N-representability conditions beyond T1 and T2: one C–H σ bond and two C–N π bonds of [HC≡C···H···CN]⁻ with H1 1.75 Å from C2 and 1.10 Å from C5

The reacting complex [HC≡C···H···CN]⁻, with H1 1.75 Å from C2 and 1.10 Å from C5, in a straight line. It lies along z. Bond lengths in Å: C5–N 1.14. We keep 6 electrons in 6 localized RHF/6-31G orbitals, and freeze the other 22. Filled in the mean field: 1 = σ(H1–C5), 2 = πx(C5–N), 3 = πy(C5–N). Empty: 4 = πx*(C5–N), 5 = πy*(C5–N), 6 = σ*(H1–C5).

H = Σ h_pq E_pq + ½ Σ (pq|rs)(E_pq E_rs − δ_qr E_ps), where E_pq = a_p†a_q + b_p†b_q, and a and b annihilate up and down electrons. Our bounds are for this finite model, defined by these rounded integrals, with h_pq = h_qp, (pq|rs) = (qp|rs) = (rs|pq) and all others zero. All energies are in millihartree.
h11 = −2746, h22 = −2513, h33 = −2513, h44 = −2221, h55 = −2221, h66 = −1474, h16 = 299, h24 = −93, h35 = −93
(11|11) = 698, (11|22) = 385, (11|33) = 385, (11|44) = 448, (11|55) = 448, (11|66) = 635, (22|22) = 520, (22|33) = 479, (22|44) = 523, (22|55) = 485, (22|66) = 331, (33|33) = 520, (33|44) = 485, (33|55) = 523, (33|66) = 331, (44|44) = 555, (44|55) = 511, (44|66) = 383, (55|55) = 555, (55|66) = 383, (66|66) = 693
(12|12) = 23, (13|13) = 23, (14|14) = 46, (15|15) = 46, (16|16) = 141, (23|23) = 21, (24|24) = 156, (25|25) = 15, (26|26) = 9, (34|34) = 15, (35|35) = 156, (36|36) = 9, (45|45) = 22, (46|46) = 18, (56|56) = 18
(11|16) = −33, (11|24) = 123, (11|35) = 123, (22|16) = −73, (22|24) = −46, (22|35) = −40, (33|16) = −73, (33|24) = −40, (33|35) = −46, (44|16) = −89, (44|24) = −17, (44|35) = −17, (55|16) = −89, (55|24) = −17, (55|35) = −17, (66|16) = 61, (66|24) = 102, (66|35) = 102
(12|14) = 31, (12|26) = −13, (12|46) = −18, (13|15) = 31, (13|36) = −13, (13|56) = −18, (14|26) = −18, (14|46) = −25, (15|36) = −18, (15|56) = −25, (16|24) = −31, (16|35) = −31, (23|25) = −3, (23|34) = −3, (23|45) = 19, (24|35) = 126, (25|34) = 15, (26|46) = 13, (36|56) = 13

We want a narrow window on the energy E of the lowest singlet. What should we reach for if even the three-index conditions T1 and T2 aren't enough? The variational 2-RDM (two-electron reduced density matrix) lower bound, or bootstrap, is a semidefinite program. Its unknowns are the one- and two-body moments (expectation values), and it minimizes ⟨H⟩ under conditions that the true state meets. The moments that it finds, the minimizer, need not be those of any state. They can be taken real, and averaged over spin rotations and the changes of orbitals' signs that leave H unchanged. We start with the sum rules ⟨N⟩ = 6, ⟨E_pq N⟩ = 6⟨E_pq⟩ and ⟨S²⟩ = 0, and with ⟨O†O⟩ ≥ 0 for every O that removes two electrons (the P condition), adds two (Q) or moves one (G). Once we have added the three-index conditions, we set a target for the gap. At each step we try several further conditions, and keep the cheapest that meets the target, or else the cheapest that gains at least nine tenths as much as the best.

For orbital 1, say, n1 = E11, m1 = 2 − n1, S1 is its spin, and z1 and s1 project on zero and single occupation. A configuration lists the number of electrons in each orbital. The upper bound comes from a trial state, here the lowest singlet eigenvector, at −9038.944. Its main configurations, with their weights rounded down, are 222000 93.1%, 211110 2.3%, 202200 1.7%, 220020 1.7%, 022002 0.39%, 200220 0.16%. Numbers are computed in floating point unless they are called proved. Proved bounds are rounded outwards. Unproved energies and gains can be off by 1 in their last digit, as we round them so that they add up. Working uses the printed numbers, an expectation value given without working uses the unrounded moments, and a 0 may be a small number rounded.

P, Q and G give −9045.541, which leaves a gap of 6.597. We show a few of the moments, rounded, in units of 10⁻⁴. We mostly pick ones that differ a lot from the trial state's, or that a test below depends on.
moment | meaning | trial state | minimizer
z1 | σ(H1–C5) empty | 56 | 75
m1m2 | holes in σ(H1–C5) times holes in πx(C5–N) | 21 | 136
m1m3 | holes in σ(H1–C5) times holes in πy(C5–N) | 21 | 136
S1·S2 | spin correlation of σ(H1–C5) and πx(C5–N) | −9 | −16
S1·S4 | spin correlation of σ(H1–C5) and πx*(C5–N) | 0 | 14
E61² | a pair from σ(H1–C5) to σ*(H1–C5) | −1300 | −1516
E42E53 | electrons from πx(C5–N) to πx*(C5–N) and from πy(C5–N) to πy*(C5–N) | −2898 | −3238
Against the trial state, the minimizer changes the terms of H that move no electrons by +9.16. Among the others, it saves most on moving two electrons from πx(C5–N) and πy(C5–N) to πx*(C5–N) and πy*(C5–N) (−8.15), then a pair from σ(H1–C5) to σ*(H1–C5) (−3.05).
With K = n4 + n5 + n6 electrons excited, ⟨K(K − 1)⟩/⟨K⟩ would be 1 for double excitations alone. It is 1.12 in the trial state and 1.37 in the minimizer, whose excitations come in larger bunches.

Erdahl's T1 condition is ⟨O†O + OO†⟩ ≥ 0 for any sum O of products of three annihilators. The three-body terms cancel. T2 is like T1, but for products of a creator followed by two annihilators. The negative eigenvalues of the whole T1 matrix, over spin orbitals, add up to −1022 in those units, with most weight on products of the orbitals 146 (14%), 156 (14%), 234 (10%) and 235 (10%). Those of T2 add up to −4484, led by 2†16 (4%), 3†16 (4%), 1†23 (3%) and 4†35 (3%).

To find the numbered tests, we scan thousands of simple inequalities at the minimizer, and pick a few that it breaks, favouring short ones with a large estimated gain.

(1) W = 3 S1·S2 + 2 S1·S3 vanishes unless σ(H1–C5) has an unpaired electron. If only orbital 2 has one too, W ≥ −9/4, and if only 3 has, W ≥ −3/2. If both have, W is 5/4 in the quartet and −5/4 ± ½√7 in the doublets. So, rounding down, W ≥ −(21/8) s1.
⟨(21/8) s1 + 3 S1·S2 + 2 S1·S3⟩ = (21/8)(7) + 3(−16) + 2(−16) ≈ −62, which is impossible. The trial state gives 20.9.

(2) The spin of πx*(C5–N) can couple to σ(H1–C5) only while that holds one electron, and S1·S4 is −¾ in a singlet and ¼ in a triplet. So S1·S4 ≤ ¼ s1.
⟨¼ s1 − S1·S4⟩ = ¼(7) − 14 = −12.25, which is impossible. The trial state gives 6.5.

T2′ extends T2 by letting each of its two squares add its own single annihilators, on any of the same orbitals, to O.
Adding all of T1, which costs 2695, leaves 2.601. Adding all of T2′ as well, which costs 30201, leaves 0.838.

Step 1. Together they give −9039.782, which leaves a gap of 0.838. We set a target of 0.1.
moment | meaning | trial state | minimizer
m2 | holes in πx(C5–N) | 641 | 660
n4 | electrons in πx*(C5–N) | 654 | 673
n5 | electrons in πy*(C5–N) | 654 | 673
E42² | a pair from πx(C5–N) to πx*(C5–N) | −2686 | −2712
E42E53 | electrons from πx(C5–N) to πx*(C5–N) and from πy(C5–N) to πy*(C5–N) | −2898 | −2974
Against the trial state, the minimizer changes the terms of H that move no electrons by +1.67. Among the others, it saves most on moving two electrons from πx(C5–N) and πy(C5–N) to πx*(C5–N) and πy*(C5–N) (−1.79).

We can ask that a few orbitals have a positive reduced density matrix, with only the electron numbers and spins that the other orbitals can complete. Its higher moments are new unknowns, shared with any other condition on those orbitals. Three-positivity is ⟨O†O⟩ ≥ 0 for every O with terms of degree one and three, with the three-body moments as new unknowns.
A condition's cost is its number of Lagrange multipliers: one for an equation or inequality, and r(r + 1)/2 for each spin block with r rows, which makes 2034 for P, Q and G. Its least eigenvalue is that of its matrix at the current minimizer, in the moments' units, with a row for each distinct product of operators. Its gain is the rise in the bound when we add it and solve again. A density matrix has a row for each allowed state. Higher moments are chosen to make the least eigenvalue as large as possible, even where kept conditions share them.
To search for good orbitals for a type and size of condition, we find its least eigenvalue on up to 20 sets, and try those where it is lowest.
condition | cost | least eigenvalue | gain
density matrix of {1,4,6} | 105 | 0.01 | 0.000
density matrix of {1,2,4,6} | 860 | −0.01 | 0.002
density matrix of {1,3,5,6} | 860 | −0.01 | 0.002
density matrix of {2,3,4,5} | 860 | −0.28 | 0.306
density matrices of all triples | 2100 | 0.01 | 0.000
three-positivity on {2,3,4,5} | 5732 | −7.2 | 0.292
three-positivity on {1,2,3,4,5} | 21330 | −8.3 | 0.453
three-positivity on {2,3,4,5,6} | 21330 | −7.4 | 0.406
We keep three-positivity on {1,2,3,4,5}, and the gap falls to 0.385.

Step 2.
moment | meaning | trial state | minimizer
m2n5 | holes in πx(C5–N) times electrons in πy*(C5–N) | 316 | 335
m3n4 | holes in πy(C5–N) times electrons in πx*(C5–N) | 316 | 335
n4n5 | electrons in πx*(C5–N) times electrons in πy*(C5–N) | 305 | 325
E52E43 | electrons from πx(C5–N) to πy*(C5–N) and from πy(C5–N) to πx*(C5–N) | 563 | 580
E61E42 | electrons from σ(H1–C5) to σ*(H1–C5) and from πx(C5–N) to πx*(C5–N) | 337 | 414

The Brillouin conditions are ⟨[H, E_pq]⟩ = 0, which holds in any eigenstate.
condition | cost | least eigenvalue | gain
Brillouin conditions | 15 | – | 0.000
density matrix of {1,5,6} | 105 | 0.01 | 0.001
density matrix of {1,2,4,6} | 860 | −0.02 | 0.058
density matrix of {1,3,5,6} | 860 | −0.02 | 0.058
density matrix of {2,3,4,5} | 860 | −0.01 | 0.031
three-positivity on {1,2,4,6} | 5732 | −0.02 | 0.029
three-positivity on {1,2,4,5,6} | 21330 | −0.13 | 0.080
three-positivity on {1,3,4,5,6} | 21330 | −0.13 | 0.080
three-positivity on {2,3,4,5,6} | 21330 | 0.03 | 0.004
The last addition has raised the gain of the density matrix of {1,2,4,6} from 0.002 to 0.058. We keep three-positivity on {1,2,4,5,6}, and the gap falls to 0.305.

Step 3.
moment | meaning | trial state | minimizer
m3n4 | holes in πy(C5–N) times electrons in πx*(C5–N) | 316 | 329
n4n5 | electrons in πx*(C5–N) times electrons in πy*(C5–N) | 305 | 317
S1·S6 | spin correlation of σ(H1–C5) and σ*(H1–C5) | 0 | −2
E52E43 | electrons from πx(C5–N) to πy*(C5–N) and from πy(C5–N) to πx*(C5–N) | 563 | 581
E61E42 | electrons from σ(H1–C5) to σ*(H1–C5) and from πx(C5–N) to πx*(C5–N) | 337 | 402

condition | cost | least eigenvalue | gain
density matrix of {1,3,6} | 105 | 0.01 | 0.000
density matrix of {1,2,4,6} | 860 | 0 | 0.018
density matrix of {1,3,5,6} | 860 | −0.02 | 0.038
density matrix of {2,3,4,5} | 860 | 0 | 0.017
three-positivity on {1,3,5,6} | 5732 | −0.03 | 0.018
three-positivity on {1,2,3,5,6} | 21330 | −0.10 | 0.036
three-positivity on {1,3,4,5,6} | 21330 | −0.17 | 0.039
We keep the density matrix of {1,3,5,6}, and the gap falls to 0.267.

In one more step we solve with 7 conditions, but the one that we would keep narrows the gap by only 7%. We stop without it.

These three additions cost 43520, and fall short of the target. Leaving out each addition in turn would lose 0.569, 0.060 and 0.038. With our additions but without T2′, the gap would be 0.326.

For the conditions that we kept, the Lagrange multipliers write H as a constant plus terms with nonnegative expectation values (a sum-of-squares certificate, too long to print). Rounding them and the trial state, checking in exact arithmetic and rounding the result outwards proves −9039.212 ≤ E ≤ −9038.943.
Evaluating the certificate in the trial state shows where the remaining gap is, rounded so as to add up: 0.012 in G, 0.001 in all of T1, 0.084 in all of T2′, 0.122 in three-positivity on {1,2,3,4,5}, 0.039 in three-positivity on {1,2,4,5,6} and 0.009 in the density matrix of {1,3,5,6}. The other conditions have under 0.001 each.